The transverse-field Ising model on a 7-site fragment of the honeycomb lattice, at Γ = 3

With Pauli matrices on 7 sites, H = C − Γ Σ Xᵢ and C = Σ J ZᵢZⱼ over 6 bonds:
J = 2 on 2–4, 4–5
J = 1 on 1–2, 2–3, 5–6, 5–7
Bound the lowest energy E₀.

Bounds are rounded outwards (lower ones down, upper ones up), and the values g(b) are rounded down before they are summed. Errors come from the printed bounds.

C is least, −8, in 2 configurations, such as {2,5} down. So −8 − 7×3 = −29 ≤ E₀ ≤ −21, the energy with every X = 1. Give each site half of its bonds' energy, of size at most ½Σ|J|. Xᵢ anticommutes with that, so E₀ ≥ −4×√(3² + 0.5²) − 3×√(3² + 2²) ≥ −22.983.

No off-diagonal element is positive, so E₀ ≥ min Hψ/ψ over configurations, for any ψ > 0 (Barta). Take ψ = r^(C/2) with r = 0.854. If flipping site i raises C by 2bᵢ, then Hψ/ψ = Σ g(bᵢ) with g(b) = −b/2 − 3×0.854ᵇ, which is at least −3.596 at b = 4, −3.188 at 2, −3.062 at 1, −3 at 0, −3.013 at −1, −3.114 at −2, −3.641 at −4. The worst configuration at each value of C:
C | configurations | down spins of the worst | Hψ/ψ
−8 | 2 | {2,5} | 3g(4) + 4g(1) ≥ −23.036
−6 | 8 | {1,2,5} | 2g(4) + g(2) + 3g(1) + g(−1) ≥ −22.579
−4 | 16 | {1,3,4} | 2g(4) + 2g(1) + g(0) + 2g(−1) ≥ −22.342
−2 | 24 | {1,5} | g(4) + 3g(1) + g(0) + g(−1) + g(−2) ≥ −21.909
0 | 28 | {2} | g(4) + 2g(1) + g(0) + 2g(−1) + g(−4) ≥ −22.387
2 | 24 | {1,2,4,5} | 3g(1) + g(0) + g(−1) + g(−2) + g(−4) ≥ −21.954
4 | 16 | {1,3} | 2g(1) + g(0) + 2g(−1) + 2g(−4) ≥ −22.432
6 | 8 | {1} | g(1) + 3g(−1) + g(−2) + 2g(−4) ≥ −22.497
8 | 2 | {} | 4g(−1) + 3g(−4) ≥ −22.975
So Barta's bound is E₀ ≥ −23.036.

The eigenvector certifies −22.01805 ≤ E₀ ≤ −22.01804. It has mean X ≈ 0.95, and weight ≈ 0.061 on the 2 minima of C. Optimized Barta and Rayleigh bounds, with sizes counted after symmetry, and errors from that upper end relative to the 1.01804 that it gains below −21:
  log ψ ∝ C (1 parameter): −23.019 (98.3%) and −21.998 (2.0%)
  a weight per bond (2 parameters): −22.901 (87%) and −21.998 (2.0%)
  + ZᵢZⱼ at distance 2 (5 parameters): −22.158 (14%) and −22.01706 (0.096%)
  + all ZᵢZⱼ (7 parameters): −22.086 (6.7%) and −22.01792 (0.012%)
  + any function of each bᵢ (8 parameters): −22.050 (3.1%) and −22.01799 (<0.01%)
Minimizing ⟨H⟩ subject only to ⟨O†O⟩ ≥ 0 needs no enumeration. It gives −22.059 (4.0%; 24 moments) with O spanned by 1 and single Paulis, −22.059 (4.0%; 33 moments) with bond ZZ too and −22.01830 (0.026%; 98 moments) with all bond strings.

The two simple lower bounds at other fields, each retuned:
Γ | anticommutation ≥ | r | Barta ≥ | E₀ ≤
0.25 | −8.29 | 0.48 | −8.52 | −8.14
1 | −11.19 | 0.686 | −11.41 | −10.17
10 | −70.65 | 0.9515 | −70.65 | −70.30